Blume–Capel model on the hcp lattice, with J₁, J₁′, J₂, J₃ and D

The infinite hcp lattice consists of the integer points (x, y, z) with x − y ≡ 0 mod 3 for even z and x − y ≡ 1 mod 3 for odd z, with metric R² = x² + xy + y² + 2z². Each site has a spin S = 0 or ±1, and H = Σ J SᵢSⱼ + Σ D Sᵢ², counting each pair once, with couplings labelled by symmetry class.

class | R² | example | pairs per site
1 | 3 | (0,0,0) to (1,1,0), Δz = 0 | 3
1′ | 3 | (0,0,0) to (1,0,1), Δz = ±1 | 3
2 | 6 | (0,0,0) to (0,2,1) | 3
3 | 8 | (0,0,0) to (0,0,2) | 1

Bound the ground-state energy per site, E₀, for (J₁, J₁′, J₂, J₃, D) = (−10, −3, 3, 2, 24), (3, 1, 1, 1, 5), (4, 1, 2, 2, 2), (8, −6, −1, −3, 11), (4, −3, −1, 1, −1), (3, −2, −2, 2, −2) and (4, 4, 1, 2, 2).

With spatial averages Q = ⟨S²⟩ and C = ⟨SᵢSⱼ⟩, the energy per site is E = 3J₁C₁ + 3J₁′C₁′ + 3J₂C₂ + J₃C₃ + DQ. An inequality that holds in every state of a small cluster can be averaged over all the cluster's symmetry images. That makes it a linear constraint on these moments in any configuration, periodic or not. Below, a, b, c, … are the values on a cluster's sites, in order, and brackets give the classes of their pairs. Each step adds a constraint that the last optimum violates, and minimizes E again. The steps were picked from a wider search, with the final certificate known.

For (−10, −3, 3, 2, 24), E = 24Q − 30C₁ − 9C₁′ + 9C₂ + 2C₃. Term by term, E ≥ −50 at the moments (Q, C₁, C₁′, C₂, C₃) = (0, 1, 1, −1, −1).
On the pair a (0,0,0), b (1,1,0) [in class 1], the integer N = b−a has ⟨N⟩ = 0 and ⟨N²⟩ = 2Q − 2C₁, so N(N−1) ≥ 0 gives L₁ = Q − C₁ ≥ 0. It was −1 at the last optimum; now linear programming gives E ≥ −26 at (1, 1, 1, −1, −1).
On the right triangle a (0,0,0), b (1,1,0), c (0,2,1) [ab in class 1; bc in 1′; ac in 2], (3b−2a−c)(3b−2a−c−1) ≥ 0 gives L₂ = 7Q − 6C₁ − 3C₁′ + 2C₂ ≥ 0. It was −4; now E ≥ −14 at (1, 1, −1/3, −1, −1).
On the sites of L₂, −ab + ac − bc ≥ −1 in all 3³ states, so L₃ = 1 − C₁ − C₁′ + C₂ ≥ 0. It was −2/3; now E ≥ −19/2 at (1/2, 1/2, −1/2, −1, −1).
On (0,0,0), (0,0,2) [in class 3], a² + b² + 2ab ≥ 0 in all 3² states, so L₄ = Q + C₃ ≥ 0. It was −1/2; now E ≥ −17/2 at (1/2, 1/2, −1/2, −1, −1/2).
On (0,0,0), (0,2,1) [in class 2], a² + b² + 2ab ≥ 0 in all 3² states, so L₅ = Q + C₂ ≥ 0. It was −1/2; now E ≥ −42/5 at (3/5, 3/5, −1/5, −3/5, −3/5).
On (0,0,0), (0,2,1), (0,0,2) [ab, bc in 2; ac in 3], a² + c² + ab + 2ac + bc ≥ 0 in all 3³ states, so L₆ = Q + C₂ + C₃ ≥ 0. It was −3/5; now E ≥ −33/4 at (3/4, 3/4, 1/4, 0, −3/4).
On (0,0,0), (1,0,1), (0,0,2) [ab, bc in 1′; ac in 3], a² + c² − ab + 2ac − bc ≥ 0 in all 3³ states, so L₇ = Q − C₁′ + C₃ ≥ 0. It was −1/4; now E ≥ −8 at (5/7, 5/7, 1/7, −1/7, −4/7).
The certificate is E + 8 = 22L₁ + 8L₃ + L₆ + L₇, in which no term is negative. From above, a search of periodic cells suggests S = −1 where z ≡ 0, 1 mod 4; otherwise S = +1 (4-site cell). Per cell SᵢSⱼ sums to 12 over 12, 0 over 12, 0 over 12 and −4 over 4 pairs, and the moments are (1, 1, 0, 0, −1), so E₀ = −8.
Relative to the ordering energy (a uniformly random configuration’s energy minus this one’s), 16 + 8 = 24, the gap went 175%, 75%, 25%, 6.3%, 2.1%, 1.7%, 1.0%, 0, and dropping one constraint reopens it to 17% (L₁), 17% (L₃), 1.7% (L₆) or 1.0% (L₇). The simpler choice of S = −1 where z ≡ 0 mod 2; otherwise S = +1 (2-site cell) has moments (1, 1, −1, −1, 1), so the certificate's nonzero terms are L₆ = 1 and L₇ = 3, and it lies 1 + 3 = 4 above the lower bound.

For (3, 1, 1, 1, 5), E = 5Q + 9C₁ + 3C₁′ + 3C₂ + C₃. With L₁ to L₇, E ≥ −12 at (0, −1, −1, 0, 0).
On the sites of L₁, a² + b² + 2ab ≥ 0 in all 3² states, so L₈ = Q + C₁ ≥ 0. It was −1; now E ≥ −10 at (1, −1, −1, −1, 0).
On (0,0,0), (1,1,0), (−1,2,0) [all pairs in class 1], a² + b² + c² + 2ab + 2ac + 2bc ≥ 0 in all 3³ states, so L₉ = Q + 2C₁ ≥ 0. It was −1; now E ≥ −11/2 at (1, −1/2, −1, −1, 0).
On the sites of L₉, ab + ac + bc ≥ −1 in all 3³ states, so L₁₀ = 1 + 3C₁ ≥ 0. It was −1/2; now E ≥ −14/3 at (2/3, −1/3, −1, −2/3, 0).
On a (0,0,0), b (1,0,1), c (−1,1,1), d (0,2,1), e (0,0,2), add these lines, whose means follow the arrows:
  2d² + a² + b² + c² + e² → 6Q
  3(bd + cd) + 2bc → 8C₁
  2(ab + ac + be + ce) → 8C₁′
  3(ad + de) → 6C₂
  2ae → 2C₃
Over 3⁵ states the least sum is 0, so L₁₁ = 3Q + 4C₁ + 4C₁′ + 3C₂ + C₃ ≥ 0. It was −16/3; now E ≥ −2/3 at (2/3, −1/3, 1/3, −2/3, 0).
On the regular tetrahedron a (2,−1,0), b (0,0,0), c (1,1,0), d (1,0,1) [ab, ac, bc in 1; ad, bd, cd in 1′], a² + b² + c² + 2ab + 2ac − ad + 2bc − bd − cd ≥ 0 in all 3⁴ states, so L₁₂ = Q + 2C₁ − C₁′ ≥ 0. It was −1/3; now E ≥ −1/3 at (2/3, −1/3, 0, −5/9, 1).
The certificate is E + 1/3 = L₉ + (1/3)L₁₀ + L₁₁ + L₁₂. Take S = −1 where 4x + 3z ≡ 0, 2, 5, 7 mod 12; S = +1 for 1, 6, 8, 11; otherwise S = 0 (12-site cell). Per cell SᵢSⱼ sums to −12 over 36, 0 over 36, 0 over 36 and −8 over 12 pairs, and the moments are (2/3, −1/3, 0, 0, −2/3), so E₀ = −1/3.
Relative to the ordering energy, 10/3 + 1/3 = 11/3, the gap went 318%, 264%, 141%, 118%, 9.1%, 0, and dropping one constraint reopens it to 9.1% (L₉), 4.5% (L₁₀), 118% (L₁₁) or 9.1% (L₁₂). The simpler choice of S = 0 everywhere has moments (0, 0, 0, 0, 0), so the certificate's nonzero term is L₁₀ = 1, and it lies (1/3)·1 = 1/3 above the lower bound.

For (4, 1, 2, 2, 2), E = 2Q + 12C₁ + 3C₁′ + 6C₂ + 2C₃. With L₁ to L₁₂, E ≥ −7 at (1, −1/3, 1/3, −1, 0).
On the sites of L₆, ab + ac + bc ≥ −1 in all 3³ states, so L₁₃ = 1 + 2C₂ + C₃ ≥ 0. It was −1; now E ≥ −23/4 at (1, −1/3, 1/12, −1, 1).
On the sites of L₂, a² + c² + ab + 2ac + bc ≥ 0 in all 3³ states, so L₁₄ = 2Q + C₁ + C₁′ + 2C₂ ≥ 0. It was −1/4; now E ≥ −39/7 at (1, −1/3, 1/21, −6/7, 5/7).
On the sites of L₂, ab + ac + bc ≥ −1 in all 3³ states, so L₁₅ = 1 + C₁ + C₁′ + C₂ ≥ 0. It was −1/7; now E ≥ −49/9 at (8/9, −1/3, 1/9, −7/9, 5/9).
On a (0,0,0), b (1,1,0), c (−1,2,0), d (1,0,1), e (0,2,1), add:
  a² + c² + d² + e² → 4Q
  2(ac + de) + ab + bc → 6C₁
  2(ad + ce) + bd + be → 6C₁′
  2(ae + cd) → 4C₂
Over 3⁵ states the least sum is 0, so L₁₆ = 2Q + 3C₁ + 3C₁′ + 2C₂ ≥ 0. It was −4/9; now E ≥ −5 at (7/9, −1/3, 1/9, −4/9, −1/9).
The certificate is E + 5 = 3L₁₀ + 2L₁₃ + L₁₆. Take S = −1 where x + y + z ≡ 0 mod 2; otherwise S = +1 (4-site cell). Per cell SᵢSⱼ sums to −4 over 12, 4 over 12, −12 over 12 and 4 over 4 pairs, and the moments are (1, −1/3, 1/3, −1, 1), so E₀ = −5.
Relative to the ordering energy, 4/3 + 5 = 19/3, the gap went 32%, 12%, 9.0%, 7.0%, 0, and dropping one constraint reopens it to 19% (L₁₀), 32% (L₁₃) or 7.0% (L₁₆). The simpler choice of S = 0 everywhere has moments (0, 0, 0, 0, 0), so the certificate's nonzero terms are L₁₀ = 1 and L₁₃ = 1, and it lies 3·1 + 2·1 = 5 above the lower bound.

For (8, −6, −1, −3, 11), E = 11Q + 24C₁ − 18C₁′ − 3C₂ − 3C₃. With L₁ to L₁₆, E ≥ −13 at (1, 0, 1, 1, 1).
On (0,0,0), (1,1,0), (1,0,1) [ab in 1; ac, bc in 1′], (a+b−2c)(a+b−2c−1) ≥ 0 gives L₁₇ = 3Q + C₁ − 4C₁′ ≥ 0. It was −1; now E ≥ −79/7 at (1, −1/7, 5/7, 1, 1).
On the sites of L₂, (a+b−2c)(a+b−2c−1) ≥ 0 gives L₁₈ = 3Q + C₁ − 2C₁′ − 2C₂ ≥ 0. It was −4/7; now E ≥ −73/7 at (1, −1/7, 5/7, 5/7, 1).
On the sites of L₁₇, ab − ac − bc ≥ −1 in all 3³ states, so L₁₉ = 1 + C₁ − 2C₁′ ≥ 0. It was −4/7; now E ≥ −9 at (1, −1/3, 1/3, 1, 1).
On the regular octahedron a (0,0,0), b (1,1,0), c (−1,2,0), d (1,0,1), e (−1,1,1), f (0,2,1) [ab, ac, bc, de, df, ef in 1; ad, ae, bd, bf, ce, cf in 1′; af, be, cd in 2], N = d+e+f−a−b−c has ⟨N⟩ = 0 and ⟨N²⟩ = 6Q + 12C₁ − 12C₁′ − 6C₂, so N(N−1) ≥ 0 gives L₂₀ = Q + 2C₁ − 2C₁′ − C₂ ≥ 0. It was −4/3; now E ≥ −5 at (7/11, −1/11, 5/11, −5/11, 1).
The certificate is E + 5 = 8L₁₂ + 2L₁₉ + 3L₂₀ + 3(1 − C₃). Take S = −1 where y ≡ 0, 1 mod 4; otherwise S = +1 (8-site cell). Per cell SᵢSⱼ sums to −8 over 24, 8 over 24, −8 over 24 and 8 over 8 pairs, and the moments are (1, −1/3, 1/3, −1/3, 1), so E₀ = −5.
Relative to the ordering energy, 22/3 + 5 = 37/3, the gap went 65%, 51%, 44%, 32%, 0, and dropping one constraint reopens it to 22% (L₁₂), 6.5% (L₁₉) or 32% (L₂₀). The simpler choice of S = −1 where x + y + z ≡ 0 mod 2; otherwise S = +1 (4-site cell) has moments (1, −1/3, 1/3, −1, 1), so the certificate's nonzero term is L₂₀ = 2/3, and it lies 3·(2/3) = 2 above the lower bound.

For (4, −3, −1, 1, −1), E = −Q + 12C₁ − 9C₁′ − 3C₂ + C₃. With L₁ to L₂₀, E ≥ −67/9 at (1, −1/3, 2/9, −1/9, −7/9).
On the sites of L₁₁, add:
  bc + bd + cd → 3C₁
  −(ab + ac + be + ce) → −4C₁′
  −(ad + de) → −2C₂
  ae → C₃
Over 3⁵ states the least sum is −2, so L₂₁ = 2 + 3C₁ − 4C₁′ − 2C₂ + C₃ ≥ 0. It was −4/9; now E ≥ −22/3 at (1, −1/3, 1/3, −1/3, −1/3).
On the triangular bipyramid a (1,0,−1), b (2,−1,0), c (0,0,0), d (1,1,0), e (1,0,1), add:
  bc + bd + cd → 3C₁
  −(ab + ac + ad + be + ce + de) → −6C₁′
  ae → C₃
Over 3⁵ states the least sum is −2, so L₂₂ = 2 + 3C₁ − 6C₁′ + C₃ ≥ 0. It was −4/3; now E ≥ −20/3 at (1, −1/3, 1/9, 1/9, −1/3).
The certificate is E + 20/3 = (5/3)L₁₀ + 2L₂₀ + (1/2)L₂₁ + (1/2)L₂₂ + 3(1 − Q). Take S = −1 where x + y − z ≡ 0 mod 3; otherwise S = +1 (6-site cell). Per cell SᵢSⱼ sums to −6 over 18, 2 over 18, 2 over 18 and −2 over 6 pairs, which matches the optimum, so E₀ = −20/3.
Relative to the ordering energy, −2/3 + 20/3 = 6, the gap went 13%, 11%, 0, and dropping one constraint reopens it to 14% (L₁₀), 22% (L₂₀), 5.6% (L₂₁) or 11% (L₂₂). For general couplings the multipliers are (3J₁ + 2J₁′ + 2J₂ + J₃)/3 on L₁₀, −J₁′ − J₂ − 2J₃ on L₂₀, (J₁′ − 2J₂ + 2J₃)/2 on L₂₁, (2J₂ − J₁′)/2 on L₂₂ and −J₁′ − J₂ − 2J₃ − D on (1 − Q). Varying J₁′ alone, the proof holds for −4 ≤ J₁′ ≤ −2. Below −4 the structure is beaten by S = −1 where y ≡ 0, 1 mod 4; otherwise S = +1 (8-site cell), with moments (1, −1/3, 1/3, −1/3, 1).

For (3, −2, −2, 2, −2), E = −2Q + 9C₁ − 6C₁′ − 6C₂ + 2C₃. With L₁ to L₂₂, E ≥ −10 at (1, −1/3, −1/2, 1, −1).
On the sites of L₆, (2b−a−c)(2b−a−c−1) ≥ 0 gives L₂₃ = 3Q − 4C₂ + C₃ ≥ 0. It was −2; now E ≥ −26/3 at (1, −1/3, −1/6, 2/3, −1/3).
On the sites of L₆, −ab + ac − bc ≥ −1 in all 3³ states, so L₂₄ = 1 − 2C₂ + C₃ ≥ 0. It was −2/3; now E ≥ −23/3 at (1, −1/3, 0, 1/3, −1/3).
On a (1,0,−1), b (1,−2,0), c (2,−1,0), d (0,0,0), e (3,0,0), f (1,1,0), g (−1,2,0), k (1,0,1), add:
  bc + bd + cd + ce + cf + df + dg + ef + fg → 9C₁
  −(ac + ad + af + ck + dk + fk) → −6C₁′
  −(ab + ae + ag + bk + ek + gk) → −6C₂
  2ak → 2C₃
Over 3⁸ states the least sum is −5, so L₂₅ = 5 + 9C₁ − 6C₁′ − 6C₂ + 2C₃ ≥ 0. It was −2/3; now E ≥ −7 at (1, −1/3, 1/9, 1/9, −1/3).
The certificate is E + 7 = L₂₅ + 2(1 − Q). Take S = −1 where x + y ≡ 0 mod 2; otherwise S = +1 (4-site cell). Per cell SᵢSⱼ sums to −4 over 12, −4 over 12, 12 over 12 and 4 over 4 pairs, and the moments are (1, −1/3, −1/3, 1, 1), so E₀ = −7.
Relative to the ordering energy, −4/3 + 7 = 17/3, the gap went 53%, 29%, 12%, 0, and dropping one constraint reopens it to 12% (L₂₅). The simpler choice of S = −1 everywhere has moments (1, 1, 1, 1, 1), so the certificate's nonzero term is L₂₅ = 4, and it lies 4 above the lower bound.

For (4, 4, 1, 2, 2), E = 2Q + 12C₁ + 12C₁′ + 3C₂ + 2C₃. With L₁ to L₂₅, E ≥ −9 at (1, −1/3, −1, 1, 1).
On the sites of L₁₇, ab + ac + bc ≥ −1 in all 3³ states, so L₂₆ = 1 + C₁ + 2C₁′ ≥ 0. It was −4/3; now E ≥ −106/15 at (1, −1/3, −1/3, 2/15, −11/15).
On the sites of L₇, ab + ac + bc ≥ −1 in all 3³ states, so L₂₇ = 1 + 2C₁′ + C₃ ≥ 0. It was −2/5; now E ≥ −20/3 at (1, −1/3, −1/3, 0, −1/3).
On the sites of L₂₂, add:
  bc + bd + cd → 3C₁
  ab + ac + ad + be + ce + de → 6C₁′
  ae → C₃
Over 3⁵ states the least sum is −2, so L₂₈ = 2 + 3C₁ + 6C₁′ + C₃ ≥ 0. It was −4/3; now E ≥ −64/13 at (1, −1/3, −5/39, −4/13, −3/13).
On a (0,0,0), b (1,1,0), c (−1,2,0), d (1,0,1), e (−1,1,1), f (0,2,1), g (0,0,2), k (1,1,2), l (−1,2,2), add:
  2(d² + e² + f²) + a² + b² + c² + g² + k² + l² → 12Q
  4(de + df + ef) + 3(ab + ac + bc + gk + gl + kl) → 30C₁
  3(ad + ae + bd + bf + ce + cf + dg + dk + eg + el + fk + fl) → 36C₁′
  3(af + be + cd + dl + ek + fg) → 18C₂
  2(ag + bk + cl) → 6C₃
Over 3⁹ states the least sum is −6, so L₂₉ = 1 + 2Q + 5C₁ + 6C₁′ + 3C₂ + C₃ ≥ 0. It was −23/39; now E ≥ −13/3 at (2/3, −1/3, −5/27, 1/9, 1/9).
The certificate is E + 13/3 = (4/3)L₁₀ + L₂₈ + L₂₉. Take S = −1 where 2x − z ≡ 0, 1, 5 mod 6; otherwise S = +1 (6-site cell). Per cell SᵢSⱼ sums to −6 over 18, −2 over 18, −2 over 18 and −2 over 6 pairs, and the moments are (1, −1/3, −1/9, −1/9, −1/3), so E₀ = −13/3.
Relative to the ordering energy, 4/3 + 13/3 = 17/3, the gap went 82%, 48%, 41%, 10%, 0, and dropping one constraint reopens it to 12% (L₁₀), 24% (L₂₈) or 10% (L₂₉). The simpler choice of S = −1 where 2x + 2y + z ≡ 0, 3 mod 4; otherwise S = +1 (4-site cell) has moments (1, −1/3, 0, 0, −1), so the certificate's nonzero term is L₂₉ = 1/3, and it lies 1/3 above the lower bound.

The searches whose results were kept took 0.6 s.